Sturmian bounds for H₅⁴⁺ as an evenly spaced chain

Nuclei 1–5, each of charge 1, are fixed on the z axis at 0, 3, 6, 9 and 12. An electron in ℝ³, at distances r₁, …, r₅ from them, has H = −½Δ − 1/r₁ − … − 1/r₅ in atomic units. We enclose its ground energy E.

Bounds are rounded outwards (lower ones down, upper ones up), and the ratios Mv/v up for E's lower bound and down for its upper one. Gaps and percentages of −E come from the printed bounds.

The point group D∞h makes the sites within {1,5} and {2,4} equivalent. The table gives the distances Rᵢⱼ, the potential of the other charges Zⱼ, and ⟨H⟩ (rounded up) in each nucleus's own 1s orbital. Distances, overlaps and matrices are shown rounded, but used unrounded.
site | to 1 | to 2 | to 3 | to 4 | to 5 | Σ Zⱼ/Rᵢⱼ | 1s energy
1 | 0 | 3 | 6 | 9 | 12 | 0.694 | −1.19
2 | 3 | 0 | 3 | 6 | 9 | 0.944 | −1.43
3 | 6 | 3 | 0 | 3 | 6 | 1.00 | −1.49
Site 3 gives E ≤ −1.49, and merging all 5 units of charge gives E ≥ −12.5.

In the inner product of −½Δ + k²/2, k/rᵢ = Σₙ Pᵢₙ/n, where Pᵢₙ projects on the n² Sturmians of shell n about site i (hydrogen orbitals, all with exponent k). So H ≥ −k²/2 exactly when K = Σ ZᵢPᵢₙ/n is at most k (Birman–Schwinger). Past shell N, replacing 1/n by 1/(N+1) raises K and gives a lower bound on E, while replacing it by 0 gives an upper bound. As Σₙ Pᵢₙ = 1, either leaves a finite matrix.

For N = 1, K ≤ 2.5 + ½Σ ZᵢPᵢ₁, and that sum's nonzero eigenvalues are those of Mᵢⱼ = S(Rᵢⱼ)Zⱼ, with the overlap S(R) = (1+kR)e^(−kR). For a positive v, the top one lies between the least and greatest (Mv)ᵢ/vᵢ (Collatz–Wielandt). At k = 3.05, S(3) = 0.0011 and the rest are under 0.0005. With v = 1 the greatest ratio is 1.003. So K ≤ 2.5 + 1.003/2 ≤ 3.05, and E ≥ −4.65125.
For the upper bound, K ≥ Σ ZᵢPᵢ₁. At k = 1.2, S(3) = 0.126, S(6) = 0.0061 and the rest are under 0.0005. Here are M, with its columns summed over equivalent sites, and a v:
M | 1,5 | 2,4 | 3 | v | Mv/v
1 | 1.000 | 0.126 | 0.006 | 2 | 1.267
2 | 0.126 | 1.006 | 0.126 | 4 | 1.226
3 | 0.012 | 0.251 | 1 | 5 | 1.206
So K reaches 1.206 ≥ 1.2, and E ≤ −0.72.

More shells, with k tuned, give these bounds in interval arithmetic. Only functions invariant under D∞h are needed, as the ground state is positive.
N | functions | tail 5/(N+1) | lower | upper | gap/(−E) | time
1 | 3 | 5/2 | −4.51 | −0.73 | 243% | 30 ms
2 | 8 | 5/3 | −2.75 | −0.88 | 120% | 30 ms
3 | 16 | 5/4 | −2.08 | −1.08 | 64% | 10 ms
4 | 26 | 1 | −1.81 | −1.23 | 37% | 20 ms
6 | 54 | 5/7 | −1.64 | −1.40 | 15% | 30 ms
8 | 92 | 5/9 | −1.585 | −1.500 | 5.5% | 40 ms
12 | 198 | 5/13 | −1.565 | −1.542 | 1.5% | 90 ms
16 | 344 | 5/17 | −1.5597 | −1.5502 | 0.61% | 0.1 s
20 | 530 | 5/21 | −1.5581 | −1.5530 | 0.33% | 0.4 s
From N = 12 to 20 the gap falls like N^−2.9. The upper bound passes site 3's −1.49 by N = 8. An uncertified Ritz calculation in 215 Gaussians gives −1.5562.

A cut only misprices the weight beyond it. Here, uncertified, are the N = 20 trial state's weights ⟨Pᵢₙ⟩ in percent, the Gaussians' ⟨1/rᵢ⟩ = −∂E/∂Zᵢ, and the same derivative of the N = 2 lower bound.
site | n=1 | 2 | 3 | 4 | 5 | 6 | 7 | 8 | 9 | n>9 | ⟨1/rᵢ⟩ | at N=2
1 | 0.5 | 1.4 | 4.7 | 9.9 | 13.0 | 14.0 | 15.3 | 13.7 | 8.4 | 19.1 | 0.189 | 0.880
2 | 16.3 | 11.8 | 16.7 | 20.6 | 14.7 | 6.6 | 4.1 | 2.7 | 1.6 | 4.9 | 0.443 | 1.15
3 | 48.4 | 20.6 | 12.9 | 9.0 | 5.3 | 0.6 | 1.4 | 0.2 | 0.3 | 1.3 | 0.768 | 1.29
So ⟨−½Δ⟩ ≈ −1.556 + 2×0.189 + 2×0.443 + 0.768 ≈ 0.48. Cutting only some sites from 20 shells to 2 drops the lower bound from −1.559 to −2.110 for {1,5} (35% of −E), −1.804 for {2,4} (16%) and −1.612 for {3} (3.4%).

Taking one nucleus away, with the others fixed, releases its repulsion less the rise in E:
removed | N | new E | repulsion lost | net energy released
1 | 16 | [−1.4011, −1.3957] | [0.6944, 0.6945] | [0.532, 0.543]
2 | 16 | [−1.3162, −1.3064] | [0.9444, 0.9445] | [0.692, 0.708]
3 | 16 | [−1.161, −1.145] | 1 | [0.586, 0.608]
Losing nucleus 2 provably releases most among these.